A sum of squares for two coupled anharmonic coordinates

(a) A particle in two dimensions has H = −∇² + V with V = 2x⁴ − x³y/2 + 9y⁴ (ħ²/2m = 1). E₀ is its lowest energy. Enclose E₀ between a sum of squares and a Gaussian.
(b) As in (a), with V = 4x⁴ − x³y/2 + 9y⁴.
(c) As in (a), with V = 9x⁴ − x³y/2 + 9y⁴.

Bounds are rounded outwards (lower ones down, upper ones up). Gaps and percentages come from the rounded numbers as printed.

(a) For any real vector field W, H = ΣAᵢ†Aᵢ + U with Aᵢ = ∂ᵢ + Wᵢ and U = V + div W − |W|². So E₀ ≥ min U.

W = (3x/2, 3y/2) has div W = 3 and |W|² = 9x²/4 + 9y²/4, so
  U = 2x⁴ − x³y/2 + 9y⁴ − 9x²/4 − 9y²/4 + 3
    = 2(x² − xy/8 − y²/8 − 9/16)² + (287/32)(−xy/287 + y² − 81/574)² + (269/574)(xy − 333/1076)² + 18453/8608
and E₀ ≥ 18453/8608 > 2.14.

W = (x, 2y) has div W = 3 and |W|² = x² + 4y², so
  U = 2x⁴ − x³y/2 + 9y⁴ − x² − 4y² + 3
    = 2(x² − xy/8 − y²/4 − 1/4)² + (71/8)(−xy/142 + y² − 17/71)² + (275/284)(xy − 2/25)² + 59/25
and E₀ ≥ 59/25 = 2.36.

Upper bound. Let ψ² be Gaussian with covariance C = [[α, κ], [κ, β]] and mean 0, so that its kinetic energy is tr C⁻¹/4. Here ⟨V⟩ = 6α² − 3ακ/2 + 27β². With α = 1/3, β = 1/6 and κ = 0, E₀ ≤ (3/4 + 3/2) + (2/3 + 3/4) = 11/3 < 3.67.

So 2.36 ≤ E₀ ≤ 3.67, a gap of 37% of the zero-point energy. Numerically (uncertified) E₀ ≈ 3.541. On the same scale the lower bounds 2.14 and 2.36 miss it by 40% and 33%, and the upper by 3.6%.

(b) W = (3x/2, 3y/2) has div W = 3 and |W|² = 9x²/4 + 9y²/4, so
  U = 4x⁴ − x³y/2 + 9y⁴ − 9x²/4 − 9y²/4 + 3
    = 4(x² − xy/16 − y²/8 − 9/32)² + (143/16)(−xy/286 + y² − 81/572)² + (563/572)(xy − 171/2252)² + 90033/36032
and E₀ ≥ 90033/36032 > 2.49.

W = (3x/2, 2y) has div W = 7/2 and |W|² = 9x²/4 + 4y², so
  U = 4x⁴ − x³y/2 + 9y⁴ − 9x²/4 − 4y² + 7/2
    = 4(x² − xy/16 − y²/8 − 9/32)² + (143/16)(−xy/286 + y² − 137/572)² + (563/572)(xy − 89/1126)² + 6001/2252
and E₀ ≥ 6001/2252 > 2.66.

Upper bound. Here ⟨V⟩ = 12α² − 3ακ/2 + 27β². With α = 1/4, β = 1/6 and κ = 0, E₀ ≤ (1 + 3/2) + (3/4 + 3/4) = 4.

So 2.66 ≤ E₀ ≤ 4.00, a gap of 34% of the zero-point energy. Numerically (uncertified) E₀ ≈ 3.888. On the same scale the lower bounds 2.49 and 2.66 miss it by 36% and 32%, and the upper by 2.9%.

(c) W = (2x, 2y) has div W = 4 and |W|² = 4x² + 4y², so
  U = 9x⁴ − x³y/2 + 9y⁴ − 4x² − 4y² + 4
    = 9(x² − xy/36 − y²/18 − 2/9)² + (323/36)(−xy/646 + y² − 4/17)² + (1283/1292)(xy − 76/1283)² + 3920/1283
and E₀ ≥ 3920/1283 > 3.05.

Upper bound. Here ⟨V⟩ = 27α² − 3ακ/2 + 27β². With α = 1/6, β = 1/6 and κ = 0, E₀ ≤ (3/2 + 3/2) + (3/4 + 3/4) = 9/2 = 4.5.

So 3.05 ≤ E₀ ≤ 4.50, a gap of 33% of the zero-point energy. Numerically (uncertified) E₀ ≈ 4.411. On the same scale the lower bound misses it by 31%, and the upper by 2.0%.